Smearing bounds for a quantum plasma of two species

Point charges Z fill space on a rigid background of charge density −3/(4πr_s³), with Coulomb forces, in Hartree units. We bound the ground-state energy per particle, ε, at r_s = 0.03, 0.15, 1.5 and 5.

Species | Fixed share | Z | Mass | Statistics
A | 0.4 | 2 | 1 | Bose
B | 0.6 | 4 | 5 | Fermi, two flavours

Bounds are rounded outwards (lower ones down, upper ones up) unless marked ≈, and each species' trial energy is rounded up. Gaps come from the printed numbers.

Following Lieb and Narnhofer, smear each charge over a radius R, with a share Q(y) of it within yR. By Newton's theorem that lowers the repulsion, and with the self-energies Z²α/R added the electrostatic energy is positive. Here α = (1 + ∫₀¹Q²/y² dy)/2. The background costs ZβR²/(2r_s³) more, with β = ∫₀¹y² dQ. The best R = r_s∛(Zα/β) bounds the potential energy by −cZ^(5/3)/r_s, where c = (3/2)∛(α²β).

(a) The density ∝ (1 + 4y)(1 − y²)/y has Q = (30/47)y² + (80/47)y³ − (15/47)y⁴ − (48/47)y⁵, so Q²/y² = (900/2209)y² + (4800/2209)y³ + (5500/2209)y⁴ − (5280/2209)y⁵ − (7455/2209)y⁶ + (1440/2209)y⁷ + (2304/2209)y⁸. Then 2α = 1 + 300/2209 + 1200/2209 + 1100/2209 − 880/2209 − 1065/2209 + 180/2209 + 256/2209 = 3300/2209, and β = 15/47 + 48/47 − 10/47 − 240/329 = 131/329. So ∛(α/β) = 1.233 and c ≤ 0.9085.

(b) The density ∝ y²(1 + 5y)(1 − y⁶) has Q = (132/347)y⁵ + (550/347)y⁶ − (60/347)y¹¹ − (275/347)y¹², so Q²/y² = (17424/120409)y⁸ + (145200/120409)y⁹ + (302500/120409)y¹⁰ − (15840/120409)y¹⁴ − (138600/120409)y¹⁵ − (302500/120409)y¹⁶ + (3600/120409)y²⁰ + (33000/120409)y²¹ + (75625/120409)y²². Then 2α = 1 + 1936/120409 + 14520/120409 + 27500/120409 − 1056/120409 − 17325/240818 − 302500/2046953 + 1200/842863 + 1500/120409 + 75625/2769407 = 776278091/659118866, and β = 660/2429 + 825/694 − 660/4511 − 1650/2429 = 40095/63154. So ∛(α/β) = 0.9752 and c ≤ 0.9058.

(c) The density ∝ (1 + y³)(1 − y⁴)/y² has Q = (40/37)y + (10/37)y⁴ − (8/37)y⁵ − (5/37)y⁸, so Q²/y² = 1600/1369 + (800/1369)y³ − (640/1369)y⁴ + (100/1369)y⁶ − (560/1369)y⁷ + (64/1369)y⁸ − (100/1369)y¹⁰ + (80/1369)y¹¹ + (25/1369)y¹⁴. Then 2α = 1 + 1600/1369 + 200/1369 − 128/1369 + 100/9583 − 70/1369 + 64/12321 − 100/15059 + 20/4107 + 5/4107 = 2073206/948717, and β = 40/111 + 20/111 − 40/259 − 4/37 = 72/259. So ∛(α/β) = 1.578 and c ≤ 1.0386.

The uniform ball has α = β = 3/5 and c = 9/10, the best of these. Here ⟨Z^(5/3)⟩ = 0.4 × 3.1748 + 0.6 × 10.079 = 7.3173, which one radius for all would raise to ∛(⟨Z²⟩²⟨Z⟩) = ∛(11.2² × 3.2) = 7.3767. Ideal Fermi seas bound the kinetic energy by (0.6 × 0.072395)/r_s² ≈ 0.043437/r_s². From above, fermions take the best of a Fermi sea, a polarized one and a polarized determinant of Gaussians on a bcc lattice while bosons take a Bogoliubov state or a bcc crystal of Gaussians. The species are either mixed but independent, or apart in neutral domains, and the table has each one's energy per particle.

r_s | 0.03 | 0.15 | 1.5 | 5
ε ≥, uniform balls of one radius | −173.1 | −42.33 | −4.407 | −1.327
ε ≥, (a) | −173.4 | −42.39 | −4.413 | −1.328
ε ≥, (b) | −172.7 | −42.26 | −4.400 | −1.324
ε ≥, (c) | −205.1 | −48.74 | −5.048 | −1.519
ε ≥, uniform balls with R ∝ ∛Z | −171.3 | −41.98 | −4.372 | −1.316
A mixed | −15.9 (Bogoliubov) | −3.99 (Bogoliubov) | −0.620 (crystal) | −0.263 (crystal)
B mixed | −59.4 (sea) | −34.75 (crystal) | −4.836 (crystal) | −1.536 (crystal)
ε ≤, mixed | −42.0 | −22.44 | −3.149 | −1.026
A apart | −23.3 (Bogoliubov) | −6.01 (Bogoliubov) | −0.765 (crystal) | −0.378 (crystal)
B apart | −56.4 (sea) | −37.12 (crystal) | −5.289 (crystal) | −1.685 (crystal)
ε ≤, apart | −43.1 | −24.67 | −3.479 | −1.162
best gap/(0.9⟨Z^(5/3)⟩/r_s) | 58% | 39% | 20% | 12%